The best order of 6 unequal parallel dipoles in a linear harmonic trap

6 classical particles move on the x axis: 2 of kind A (moment q = 1, trap energy 0.5x²), 2 of kind B (moment q = 4, trap energy 2x²), 1 of kind C (moment q = 6, trap energy 3x²) and 1 of kind D (moment q = 9, trap energy 4.5x²). A pair at distance r adds qq′/r³. Find the order in the ground state, and enclose its energy E₀.

Bounds, including the cost of other orders, are rounded outwards (lower ones down, upper ones up), and the closest rival's energy down and its slack up. Percentages come from the printed bounds.

Clusters first. Write each trap energy as kx²/2. The k total 25, so Lagrange's identity bounds the trap energy below by Σ_pairs kk′r²/50, and each pair can be minimized alone.
pair | number | energy | best r | minimum
AA | 1 | (1/50)r² + 1/r³ | 2.371 | 0.1875
AB | 4 | (2/25)r² + 4/r³ | 2.371 | 0.7498
AC | 2 | (3/25)r² + 6/r³ | 2.371 | 1.1247
AD | 2 | (9/50)r² + 9/r³ | 2.371 | 1.6871
BB | 1 | (8/25)r² + 16/r³ | 2.371 | 2.9993
BC | 2 | (12/25)r² + 24/r³ | 2.371 | 4.4990
BD | 2 | (18/25)r² + 36/r³ | 2.371 | 6.7485
CD | 1 | (27/25)r² + 54/r³ | 2.371 | 10.1227
So E₀ ≥ 44.42. The sum of a triple's three such pair energies has the minimum (certified as below) ABA 1.925 (×2), ACA 2.684 (×1), ADA 3.817 (×1), ABB 5.326 (×2), ACB 7.264 (×4), ADB 10.128 (×4), ADC 14.290 (×2), BCB 15.206 (×1), BDB 19.986 (×1), BDC 26.389 (×2). Each pair lies in 4 triples, and dividing the total by 4 gives E₀ ≥ 51.78. The 15 clusters of 4, divided by 6, give 59.83. The 6 clusters of 5, divided by 4, give 67.38.

In a fixed order each pair energy is convex in x′ − x, so it lies above its tangent at trial positions, a constant force 3qq′/r⁴. The particles then decouple. With G the net force on one from the others, minimizing kx²/2 − Gx gives E ≥ E_trial − Σ (kx − G)²/(2k) for that whole order. Take ABCDBA at −3.9, −2.54, −1, 0.72, 2.44, 3.8. For each later particle, a row gives the distance, the pair energy and the force on that particle.
A₁ | 1.36, 1.59, 3.5077 | 2.9, 0.246, 0.2545 | 4.62, 0.091, 0.0593 | 6.34, 0.016, 0.0074 | 7.7, 0.002, 0.0009
B₂ | 1.54, 6.571, 12.8012 | 3.26, 1.039, 0.9562 | 4.98, 0.13, 0.078 | 6.34, 0.016, 0.0074
C₃ | 1.72, 10.612, 18.5098 | 3.44, 0.59, 0.5142 | 4.8, 0.054, 0.0339
D₄ | 1.72, 7.075, 12.3399 | 3.08, 0.308, 0.3
B₅ | 1.36, 1.59, 3.5077
particle | G | kx | slack
A₁ | −3.8298 | −3.9 | 0.0025
B₂ | −10.3351 | −10.16 | 0.0038
C₃ | −6.0022 | −6 | 4.0×10⁻⁷
D₄ | 6.8854 | 6.48 | 0.0091
B₅ | 9.4318 | 9.76 | 0.013
A₆ | 3.8499 | 3.8 | 0.0012
The rows' pair energies sum to 1.945 + 7.756 + 11.256 + 7.383 + 1.59, and the trap adds 44.968. The minimum for ABCDBA is therefore in [74.868, 74.899].

trial for ABCDBA | lower | upper | gap/E₀
equal spacing 1.5 from −3.85, matched to the equilibrium | 41 | 78 | 49%
equilibrium rounded to 0.1 | 74.03 | 74.97 | 1.3%
equilibrium rounded to 0.01 | 74.868 | 74.899 | 0.041%
equilibrium rounded to 0.001 | 74.896298 | 74.896388 | 0.00012%
Measured from the final upper bound, the cluster bounds leave 41%, 31%, 20% and 10%.

The closest rival, AABDCB, taken at −4.21, −3.25, −2.07, −0.42, 1.31, 2.92, has the unbalanced forces −0.049, 0.122, −0.158, −0.051, 0.122, −0.006, so it can't go below its energy less its slack, 76.281 − 0.014 = 76.267. Certifying all 90 orders (up to reflection) at their equilibria, in interval arithmetic, took 0.2 s. The table has the lowest 14 and the highest two.
rank | order | spacings | E, at least
1 | ABCDBA | 1.35, 1.54, 1.72, 1.71, 1.37 | 74.896381
2 | AABDCB | 0.96, 1.18, 1.65, 1.73, 1.61 | 76.28
3 | ABBDCA | 1.34, 1.39, 1.58, 1.80, 1.52 | 76.31
4 | AACDBB | 0.98, 1.31, 1.76, 1.60, 1.46 | 76.74
5 | ABDBCA | 1.36, 1.70, 1.56, 1.48, 1.50 | 76.85
6 | AABCDB | 0.96, 1.17, 1.49, 1.71, 1.78 | 77.10
7 | ABCDAB | 1.35, 1.54, 1.71, 1.28, 1.09 | 77.88
8 | ABDCAB | 1.36, 1.71, 1.71, 1.14, 1.07 | 78.22
9 | ABADCB | 1.34, 1.04, 1.24, 1.72, 1.61 | 78.27
10 | AACBDB | 0.97, 1.30, 1.45, 1.56, 1.78 | 78.45
11 | AADCBB | 0.99, 1.46, 1.71, 1.44, 1.44 | 78.60
12 | AABDBC | 0.96, 1.17, 1.65, 1.57, 1.51 | 78.85
13 | ABBCDA | 1.34, 1.38, 1.42, 1.73, 1.69 | 79.10
14 | AADBCB | 0.99, 1.46, 1.56, 1.42, 1.59 | 79.43
89 | CBBAAD | 1.46, 1.24, 0.90, 0.66, 1.13 | 97.25
90 | CBAABD | 1.44, 0.89, 0.64, 0.89, 1.53 | 98.88
The first equilibrium's energy is at most 74.896382. So 74.896381 ≤ E₀ ≤ 74.896382, and the ground state is ABCDBA. Any inequivalent order costs at least 1.3 more, about 1.7% of E₀.